Two bosons in a double well, in one dimension

Two bosons (ħ = m = 1) move in the continuum on the whole line, in the potential v(x) = −2.5/cosh²(x + 1.25) − 3/cosh²(x − 1.25). They have the Rydberg-dressed repulsion w(r) = 2/[1 + (r/2)⁶]. E is the lowest level, and E′ the second level.

Bounds, including those on v and orbital energies, are rounded outwards (lower ones down, upper ones up). Gaps come from the printed numbers.

Cutting the line at ±12 with Neumann conditions can only lower E, and v ≥ −0.001 outside. With one or two particles out there, their repulsion dropped and the rest bounded as below, the energy is at least −2.167 − 0.001 = −2.168 or −2 × 0.001 = −0.002. So a lower bound for |x| < 12 holds on the whole line, up to −2.168.

Inside the cuts, orbitals 1 to 4 have energies of at least −2.167, −1.708, −0.697, −0.138. Dropping w gives E ≥ −2 × 2.167 = −4.334.

A preliminary trial state gives E ≤ −3.31. Bazley's inequality w ≥ P[P(w + c)⁻¹P]⁻¹P − c holds for any projection P and shift c > 0. If P keeps the orbital products with energy under the cutoff −3.31 + c, all others stay at or above −3.31, and a finite matrix gives the bound. For the orbitals (1,1) alone, ⟨w⟩ ≈ 1.761 would become 1/0.4411 − 0.7 ≈ 1.567 at c = 0.7. The cutoff −2.61 keeps (1,1), (1,2), (1,3) and (2,2), where 1/(w + 0.7) ≈ [[0.441, −0.111, 0.081, −0.091], [−0.111, 0.623, −0.192, 0.176], [0.081, −0.192, 0.625, −0.144], [−0.091, 0.176, −0.144, 0.541]]. From unrounded entries and orbital energies, H becomes [[−2.606, 0.309, −0.159, 0.263], [0.309, −2.648, 0.448, −0.456], [−0.159, 0.448, −1.732, 0.314], [0.263, −0.456, 0.314, −1.992]], which gives −3.347. The best trial state's main configurations in the first eight orbitals have these uncertified weights.
orbitals | energy | in that matrix's lowest state | in the best trial state
(1,2) | −2.167 − 1.708 = −3.875 | 0.4803 | 0.4692
(1,1) | −2 × 2.167 = −4.334 | 0.2525 | 0.2578
(2,2) | −2 × 1.708 = −3.416 | 0.1643 | 0.1529
(1,3) | −2.167 − 0.697 = −2.864 | 0.1029 | 0.0942
(2,3) | −1.708 − 0.697 = −2.405 | left out | 0.0093
(1,4) | −2.167 − 0.138 = −2.305 | left out | 0.0056
(2,4) | −1.708 − 0.138 = −1.846 | left out | 0.0050
all others | – | under 0.0005 | 0.0060

Rayleigh–Ritz with walls at ±12 gives upper bounds, and gaps are relative to w's effect, 1.02.
c | cutoff | Neumann states | lower | upper | gap | time
0.7 | −2.61 | 4 | −3.347 | −3.247 | 9.8% | 40 ms
1.5 | −1.81 | 12 | −3.323 | −3.294 | 2.8% | 50 ms
3 | −0.31 | 39 | −3.3143 | −3.3070 | 0.72% | 60 ms
5 | 1.69 | 135 | −3.31296 | −3.31210 | 0.084% | 80 ms
10 | 6.69 | 373 | −3.31274 | −3.31255 | 0.019% | 0.22 s
30 | 26.69 | 1317 | −3.3127000 | −3.3126968 | 0.00031% | 2.8 s
So −3.3127000 ≤ E ≤ −3.3126968. Removing one particle leaves one particle in [−2.16687, −2.16686], costing 1.1458268 to 1.1458400.

The same method encloses the other state.
state | bound without w (inside the cuts) | main orbitals and weight | lower | upper | minus E
second level | −3.875 | (1,1), 61% | −2.4002501 | −2.4002464 | [0.9124467, 0.9124536]

Other repulsions give:
w | E | E′ − E
0.2/[1 + (r/2)⁶] | [−4.16140, −4.16139] | [0.41250, 0.41252]
0.5/[1 + (r/2)⁶] | [−3.92451, −3.92449] | [0.35926, 0.35929]
1/[1 + (r/2)⁶] | [−3.62883, −3.62881] | [0.41489, 0.41493]
3/[1 + (r/2)⁶] | [−3.11865, −3.11862] | [0.94962, 0.97865]